The best order of 7 unequal line charges in a quartic well

7 classical particles move on the x axis: 4 of kind A (charge q = 4, trap energy x⁴), 2 of kind B (charge q = 6, trap energy 1.5x⁴) and 1 of kind C (charge q = 9, trap energy 2.25x⁴). A pair at distance r adds −qq′ ln r. Find the order in the ground state, and enclose its energy E₀.

Bounds, including the cost of other orders, are rounded outwards (lower ones down, upper ones up), and the closest rival's energy down and its slack up. Percentages come from the printed bounds.

In a fixed order each pair energy is convex in x′ − x, so it lies above its tangent at trial positions, a constant force qq′/r. The particles then decouple. With G the net force on one from the others, minimizing qx⁴/4 − Gx gives E ≥ E_trial − Σ [qx⁴/4 − Gx + ¾(G⁴/q)^(1/3)] for that whole order. Take BBAAAAC at −2.51, −1.71, −0.9, −0.09, 0.73, 1.45, 2.33. For each later particle, a row gives the distance, the pair energy and the force on that particle.
B₁ | 0.8, 8.0332, 45 | 1.61, −11.4296, 14.907 | 2.42, −21.2104, 9.917 | 3.24, −28.2138, 7.407 | 3.96, −33.0299, 6.061 | 4.84, −85.1534, 11.157
B₂ | 0.81, 5.0573, 29.63 | 1.62, −11.5782, 14.815 | 2.44, −21.408, 9.836 | 3.16, −27.6137, 7.595 | 4.04, −75.3972, 13.366
A₃ | 0.81, 3.3715, 19.753 | 1.63, −7.8173, 9.816 | 2.35, −13.6706, 6.809 | 3.23, −42.2094, 11.146
A₄ | 0.82, 3.1752, 19.512 | 1.54, −6.9085, 10.39 | 2.42, −31.8156, 14.876
A₅ | 0.72, 5.2561, 22.222 | 1.6, −16.9201, 22.5
A₆ | 0.88, 4.602, 40.909
particle | G | qx³ | slack
B₁ | −94.449 | −94.88 | 0.000818
B₂ | −30.242 | −30.001 | 0.000550
A₃ | −2.987 | −2.916 | 0.000258
A₄ | −0.293 | −0.003 | 0.0656
A₅ | 1.849 | 1.556 | 0.00645
A₆ | 12.168 | 12.195 | 1.39×10⁻⁵
C₇ | 113.954 | 113.844 | 4.12×10⁻⁵
The rows' pair energies sum to −171.0039 − 130.9398 − 60.3258 − 35.5489 − 11.664 + 4.602, and the trap adds 144.0372. The minimum for BBAAAAC is therefore in [−260.917, −260.843].

trial for BBAAAAC | lower | upper | gap/(Σ_pairs qq′)
equal spacing 0.8 from −2.5, matched to the equilibrium | −263.1 | −260.4 | 0.47%
equilibrium rounded to 0.1 | −263.1 | −260.4 | 0.47%
equilibrium rounded to 0.01 | −260.917 | −260.843 | 0.013%
equilibrium rounded to 0.001 | −260.8465 | −260.8446 | 0.00033%
Here Σ_pairs qq′ = 576.

The closest rival, BAAAABC, taken at −2.51, −1.84, −1.21, −0.47, 0.38, 1.3, 2.33, has the unbalanced forces −0.078, 0.18, −0.471, 0.24, −0.37, 0.691, −0.139, so it can't go below its energy less its slack, −260.039 − 0.144 = −260.183. Certifying all 54 orders (up to reflection) at their equilibria, in interval arithmetic, took 0.1 s. The table has the lowest 14 and the highest two.
rank | order | spacings | E, at least
1 | BBAAAAC | 0.80, 0.81, 0.81, 0.83, 0.72, 0.88 | −260.8448
2 | BAAAABC | 0.67, 0.63, 0.75, 0.85, 0.93, 1.03 | −260.042
3 | ABAAABC | 0.67, 0.75, 0.75, 0.85, 0.93, 1.03 | −259.931
4 | BABAAAC | 0.68, 0.77, 0.96, 0.84, 0.72, 0.88 | −259.894
5 | ABBAAAC | 0.67, 0.89, 0.97, 0.84, 0.72, 0.88 | −259.73
6 | ACAAABB | 0.83, 1.03, 0.84, 0.82, 0.82, 0.80 | −259.40
7 | AABAABC | 0.55, 0.71, 0.89, 0.86, 0.93, 1.03 | −259.11
8 | BAAABAC | 0.67, 0.63, 0.75, 1.02, 0.88, 0.89 | −259.11
9 | ABAABAC | 0.67, 0.75, 0.76, 1.02, 0.88, 0.89 | −258.99
10 | BAABAAC | 0.67, 0.63, 0.91, 1.01, 0.73, 0.88 | −258.93
11 | ABABAAC | 0.67, 0.75, 0.92, 1.01, 0.73, 0.89 | −258.80
12 | ACAABAB | 0.83, 1.03, 0.85, 0.97, 0.77, 0.68 | −258.43
13 | ABBAACA | 0.67, 0.89, 0.98, 0.86, 1.03, 0.83 | −258.25
14 | BAAAACB | 0.67, 0.63, 0.75, 0.86, 1.12, 0.97 | −258.20
53 | AABCABA | 0.56, 0.73, 1.34, 1.19, 0.77, 0.67 | −250.49
54 | AABCBAA | 0.56, 0.73, 1.35, 1.35, 0.73, 0.56 | −249.49
The first equilibrium's energy is at most −260.8447. So −260.8448 ≤ E₀ ≤ −260.8447, and the ground state is BBAAAAC. Any inequivalent order costs at least 0.80 more, about 0.14% of Σ_pairs qq′.